Bound states of a network with nine attractive vertices and four leads

The wires are BD, CF, EH, FG, FI, IL of length 1; AB, BC, BJ, CE, DJ, FL, IJ, IK of length 2. Half-infinite leads start at A, E, J and L. A continuous ψ has the energy ∫ψ′² + Σαψ(vertex)², with α = −3/2 at A, F, G and L; α = −1 at D and K; α = −1/2 at C, H and J; α = 0 at B, E and I. Count the levels λ = −κ² below the continuum, and bound them.

Bounds on λ and κ are rounded outwards (lower ones down, upper ones up), and for the supersolution κ coth κℓ is rounded down and κ/sinh κℓ up. Percentages and factors come from the printed bounds, and are rounded up.

For given vertex values, named after the vertices, the least energy is approached with ψ linear on the wires and nearly constant on the leads:

−A² + 5B²/2 + 3C²/2 + D²/2 + 3E²/2 + 2F² − G²/2 + H²/2 + 3I² + J² − K²/2 − AB − BC − 2BD − BJ − CE − 2CF − DJ − 2EH − 2FG − 2FI − FL − IJ − IK − 2IL
= −(A + B/2)² − (1/2)(G + 2F)² + (1/2)(H − 2E)² − (1/2)(E + C)² − (1/2)(K + I)² + 2(C − B/4 − F/2)² + (1/2)(D − 2B − J)² + (5/8)(B − 2F/5 − 12J/5)² − (31/10)(J + 6F/31 + 5I/31)² + (109/31)(F − 28I/109 − 31L/218)² + (365/109)(I − 123L/365)² − (659/1460)L².

With six negative squares, there are exactly six negative levels.

Cutting every wire at its midpoint lowers all levels, and forcing ψ = 0 at a vertex's neighbours raises the lowest. Either way, each attractive vertex is left at the centre of a star, whose κ solves one equation.

vertex | cut star | pinned star
A | κ[1 + tanh(κ)] = 3/2, κ ≤ 0.88 | κ[1 + coth(2κ)] = 3/2, κ ≥ 0.705
C | κ[tanh(κ/2) + 2 tanh(κ)] = 1/2, κ ≤ 0.461 | unbound: Σ1/ℓ = 2 ≥ 1/2
D | κ[tanh(κ/2) + tanh(κ)] = 1, κ ≤ 0.888 | unbound: Σ1/ℓ = 3/2 ≥ 1
F | κ[3 tanh(κ/2) + tanh(κ)] = 3/2, κ ≤ 0.818 | unbound: Σ1/ℓ = 7/2 ≥ 3/2
G | κ[tanh(κ/2)] = 3/2, κ ≤ 1.981 | κ[coth(κ)] = 3/2, κ ≥ 1.28
H | κ[tanh(κ/2)] = 1/2, κ ≤ 1.044 | unbound: Σ1/ℓ = 1 ≥ 1/2
J | κ[1 + 3 tanh(κ)] = 1/2, κ ≤ 0.277 | unbound: Σ1/ℓ = 3/2 ≥ 1/2
K | κ[tanh(κ)] = 1, κ ≤ 1.2 | κ[coth(2κ)] = 1, κ ≥ 0.957
L | κ[1 + tanh(κ/2) + tanh(κ)] = 3/2, κ ≤ 0.752 | unbound: Σ1/ℓ = 3/2 ≥ 3/2

So −3.93 ≤ λ₁ ≤ −1.63.

For given vertex values, the least energy plus κ²∫ψ² is a quadratic form. Its matrix Q has the diagonal α + κ×(leads) + Σκ coth κℓ and the off-diagonals −κ/sinh κℓ. At κ = 1.45, (κ coth κℓ, κ/sinh κℓ) is (1.618, 0.720) for ℓ = 1; (1.458, 0.161) for ℓ = 2. Rounded down and applied to (1, 1, 2, 1, 1, 9, 55, 1, 2, 1, 1, 1), Q gives

A: 1.408×1 − 0.161×1 = 1.247
B: 5.992×1 − 0.161×(1 + 2 + 1) − 0.720×1 = 4.628
C: 4.034×2 − 0.161×(1 + 1) − 0.720×9 = 1.266
D: 2.076×1 − 0.720×1 − 0.161×1 = 1.195
E: 4.526×1 − 0.161×2 − 0.720×1 = 3.484
F: 4.812×9 − 0.720×(2 + 55 + 2) − 0.161×1 = 0.667
G: 0.118×55 − 0.720×9 = 0.01
H: 1.118×1 − 0.720×1 = 0.398
I: 6.152×2 − 0.720×(9 + 1) − 0.161×(1 + 1) = 4.782
J: 5.324×1 − 0.161×(1 + 1 + 2) = 4.68
K: 0.458×1 − 0.161×2 = 0.136
L: 3.026×1 − 0.161×9 − 0.720×2 = 0.137

Such a positive vector with no negative row (a supersolution) makes Q positive semidefinite, so λ₁ ≥ −2.1025. In general Q has one negative pivot for each level below −κ². Take the pivots from A to L.

At κ = 1.444 they are 1.40, 5.95, 4.02, 1.98, 4.50, 4.67, 0.0027, 0.998, 1.37, 5.26, 0.434, 0.343, and at 1.443 the negative one is I's −1.1, so −2.0852 ≤ λ₁ ≤ −2.0822.
At κ = 0.98 they are 0.500, 4.20, 2.82, 1.15, 3.27, 3.16, −0.431, 0.577, 4.54, 3.40, 0.0021, 0.131, and at 0.979 the negative ones are G's −0.43 and L's −1.1, so −0.9604 ≤ λ₂ ≤ −0.9584.
At κ = 0.735 they are 0.052, 1.18, 2.20, 0.245, 2.66, 2.39, −0.676, 0.358, 3.81, 0.774, −0.218, 0.969, and at 0.734 the negative ones are G's −0.68, J's −0.18 and K's −0.21, so −0.5403 ≤ λ₃ ≤ −0.5387.
At κ = 0.385 they are −0.520, 3.23, 1.68, 0.338, 1.90, 1.62, −1.04, 0.043, 3.00, 0.384, −0.491, 0.00043, and at 0.384 the negative ones are A's −0.52, G's −1.0, K's −0.49 and L's −0.0073, so −0.14823 ≤ λ₄ ≤ −0.14745.
At κ = 0.313 they are −0.623, 3.08, 1.59, 0.267, 1.76, 1.47, −1.13, −0.025, 3.01, 0.165, −0.532, 0.0045, and at 0.312 the negative ones are A's −0.62, G's −1.1, H's −0.026, K's −0.54 and L's −0.0076, so −0.09797 ≤ λ₅ ≤ −0.09734.
At κ = 0.271 they are −0.681, 3.00, 1.54, 0.231, 1.69, 1.38, −1.18, −0.065, 2.91, −0.378, −0.513, 0.0018, and at 0.27 the negative ones are A's −0.68, G's −1.2, H's −0.066, J's −0.39, K's −0.51 and L's −0.0016, so −0.07345 ≤ λ₆ ≤ −0.07290.

Against those upper bounds, κ² of the deepest cut stars overstates the binding energies by at most 89%, 51%, a factor of 2.1, a factor of 5.4, a factor of 8.0 and a factor of 9.2, and the supersolution, with κ set just above the numerical ground state's, overstates the first by at most 0.98%.